Density-matrix bounds for NSiS as the Si–N bond stretches, (9e, 8o)

The model geometry is linear, with these bond lengths in Å: Si–N 1.64; Si–S 1.93. From there Si–N is set to r = 1.64, 2, 2.4, 2.8 and 3.3 Å, the pieces moving rigidly. At each point H is the Coulomb Hamiltonian of 9 electrons in the 8 natural orbitals of a ²B₂ CASSCF/cc-pVDZ solution, with 14 inner orbitals (9 a₁, 3 b₁, 2 b₂) kept full. This finite model is defined by its integrals in double precision, and its lower bounds say nothing about the continuum.

Orbitals at 1.64 Å (C2v labels; main atomic weights):
1 (b₂): π(Si–S); S 3p 75%, Si 3p 23%
2 (a₁): mainly s (σ); N 2s 85%, Si 3p 13%
3 (a₁): σ(Si–N); N 2p 68%, Si 3s 16%
4 (b₁): π(Si–N); N 2p 74%, Si 3p 21%
5 (b₂): mixed π; N 2p 81%, Si 3p 10%
6 (b₁): π*(Si–N, Si–S); Si 3p 52%, N 2p 25%, non-valence 16%
7 (a₁): σ*(Si–N); Si 3s 38%, N 2p 30%, non-valence 10%
8 (b₂): π*(Si–N, Si–S); Si 3p 53%, N 2p 17%, non-valence 19%

E(r) is H's lowest doublet eigenvalue, in millihartree (mEh) from −740.823 hartree. The correlation energy will mean its depth below Φ, the high-spin determinant of these orbitals with most weight in that state. How do the lower bounds hold up along this path, and what do they prove about its shape?

Energy bounds are rounded outwards (lower ones down, upper ones up). The gaps and percentages that follow come from the printed numbers.

⟨H⟩ is linear in the one- and two-electron density matrices (the moments), so its minimum under conditions that every state obeys is a lower bound, here certified in interval arithmetic. The minimizing moments are called the optimum. With annihilators a, occupations n = a†a and their total N, ⟨B†B⟩ ≥ 0 for any linear combination B of monomials aa (D), a†a† (Q) or a†a (G). For aaa (T1) or a†aa (T2), the three-electron terms cancel in ⟨B†B + BB†⟩ ≥ 0. With S_z = S = 1/2, the sum rules are ⟨X(N↑ − 5)⟩ = ⟨X(N↓ − 4)⟩ = ⟨XS₊⟩ = 0 for X = 1 or a†a.

Full CI gives the trial state Ψ (²B₂), which is numerically exact, so the gaps below are the lower bounds' own slack.
r | natural occupations | weight of Φ | correlation energy | E ≤
1.64 Å | 2.00 1.99 1.95 1.94 0.99 0.06 0.04 0.03 | 0.93 | 96.5 | −96.544
2 Å | 2.00 1.99 1.91 1.90 0.98 0.10 0.09 0.03 | 0.89 | 117 | −59.476
2.4 Å | 1.99 1.94 1.79 1.76 1.00 0.24 0.22 0.06 | 0.74 | 138 | −0.143
2.8 Å | 1.99 1.94 1.65 1.56 1.00 0.43 0.37 0.06 | 0.59 | 132 | 32.007
3.3 Å | 2.00 1.95 1.95 1.16 1.00 0.84 0.05 0.04 | 0.55 | 62.2 | 32.983
At 2.8 Å and 3.3 Å, Φ is a poor reference. It may lie well above the Hartree–Fock determinant, which would make the relative gaps there look smaller.

Lower bounds, with each gap as a share of the correlation energy:
r | DQ | DQG | DQG+T1 | DQG+T1+T2
1.64 Å | −1003 (939%) | −113.21 (17%) | −104.21 (7.9%) | −97.225 (0.71%)
2 Å | −1280 (1043%) | −79.7 (17%) | −69.64 (8.7%) | −60.884 (1.2%)
2.4 Å | −1722 (1248%) | −24.2 (17%) | −11.20 (8.0%) | −1.566 (1.0%)
2.8 Å | −1914 (1474%) | 5.0 (20%) | 19.19 (9.7%) | 30.175 (1.4%)
3.3 Å | −1938 (3169%) | 22.76 (16%) | 30.63 (3.8%) | 32.762 (0.36%)
mean seconds | 0.5 | 0.7 | 1.4 | 10

Next is the DQG optimum, uncertified. An eigenvalue is the least value of a condition's mean square over B with coefficients of norm 1 (– if above −10⁻⁵). At every point another doublet is so close that the optimum may resemble a mixture of states.
r | DQG gap | largest difference from Ψ's occupations | T1 eigenvalue | T2 eigenvalue | gap closed by T1
1.64 Å | 16.666 | 0.31 | −0.013 | −0.026 | 54%
2 Å | 20.224 | 0.27 | −0.024 | −0.038 | 50%
2.4 Å | 24.057 | 0.13 | −0.045 | −0.054 | 54%
2.8 Å | 27.007 | 0.24 | −0.052 | −0.065 | 53%
3.3 Å | 10.223 | 0.15 | −0.028 | −0.044 | 77%

At 1.64 Å, Ψ has the leading weights |22221000⟩ 0.934, |22111110⟩ 0.015, |22201200⟩ 0.013 (digits are occupations of that point's natural orbitals, in order). The DQG optimum violates T2, for example on orbitals 1 [π(Si–S)], 4 [π(Si–N)] and 8 [π*(Si–N, Si–S)]. For B = a†₄↑a₈↑a₁↓ (braces are anticommutators), {B†, B} = n₁↓(1−n₄↑)n₈↑ + (1−n₁↓)n₄↑(1−n₈↑) = n₄↑ − n₁↓n₄↑ + n₁↓n₈↑ − n₄↑n₈↑ has the mean 0.005 in Ψ, but −0.007 in that optimum. Alone, this inequality gives E ≥ −113.13, closing 0.5% of the gap.

That optimum also violates T1, for example on orbitals 1 [π(Si–S)], 6 [π*(Si–N, Si–S)] and 7 [σ*(Si–N)]. For B = a₇↓a₆↓a₁↓, {B†, B} = n₁↓n₆↓n₇↓ + (1−n₁↓)(1−n₆↓)(1−n₇↓) = 1 − n₁↓ − n₆↓ − n₇↓ + n₁↓n₆↓ + n₁↓n₇↓ + n₆↓n₇↓ has the mean 0.005 in Ψ, but −0.006 in that optimum. Alone, this inequality gives E ≥ −113.15, closing 0.4% of the gap.

At 2.8 Å, where the DQG gap is largest in mEh, Ψ has the leading weights |22221000⟩ 0.586, |22111110⟩ 0.188, |22201200⟩ 0.043. The DQG optimum violates T1, for example on orbitals 2 [π(Si–S)], 7 [π*(Si–N, Si–S)] and 8 [π*(Si–S)]. For B = a₈↓a₇↑a₂↓, {B†, B} = n₂↓n₇↑n₈↓ + (1−n₂↓)(1−n₇↑)(1−n₈↓) = 1 − n₂↓ − n₇↑ − n₈↓ + n₂↓n₇↑ + n₂↓n₈↓ + n₇↑n₈↓ has the mean 0.002 in Ψ, but −0.026 in that optimum. Alone, this inequality gives E ≥ 5.4, closing 1.5% of the gap.

That optimum also violates T2, for example on orbitals 2 [π(Si–S)], 7 [π*(Si–N, Si–S)] and 8 [π*(Si–S)]. For B = a†₇↑a₈↑a₂↑, {B†, B} = n₂↑(1−n₇↑)n₈↑ + (1−n₂↑)n₇↑(1−n₈↑) = n₇↑ − n₂↑n₇↑ + n₂↑n₈↑ − n₇↑n₈↑ has the mean 0.003 in Ψ, but −0.025 in that optimum. Alone, this inequality gives E ≥ 5.3, closing 1.1% of the gap.

At 3.3 Å, Ψ has the leading weights |22221000⟩ 0.551, |22201200⟩ 0.399, |20221020⟩ 0.013. The DQG optimum violates T1, for example on orbitals 2 [π(Si–S)], 5 [N 2pπ] and 7 [π*(Si–S)]. For B = a₇↑a₅↑a₂↑, {B†, B} = n₂↑n₅↑n₇↑ + (1−n₂↑)(1−n₅↑)(1−n₇↑) = 1 − n₂↑ − n₅↑ − n₇↑ + n₂↑n₅↑ + n₂↑n₇↑ + n₅↑n₇↑ has the mean 0.004 in Ψ, but −0.025 in that optimum. Alone, this inequality, the better of two tried, gives E ≥ 23.16, closing 3.9% of the gap.

One point's lower bound and another's upper bound enclose E(3.3 Å) − E(1.64 Å), which the trial energies put at 129.527.
conditions | at least | at most | width over that
DQG | 22.76 − (−96.544) = 119.304 | 32.983 − (−113.21) = 146.193 | 21%
DQG+T1 | 30.63 − (−96.544) = 127.174 | 32.983 − (−104.21) = 137.193 | 7.7%
DQG+T1+T2 | 32.762 − (−96.544) = 129.306 | 32.983 − (−97.225) = 130.208 | 0.70%
DQG proves that 1.64 Å is the lowest of these points in this orbital space, whereas DQ cannot rule out 2 Å, 2.4 Å, 2.8 Å or 3.3 Å.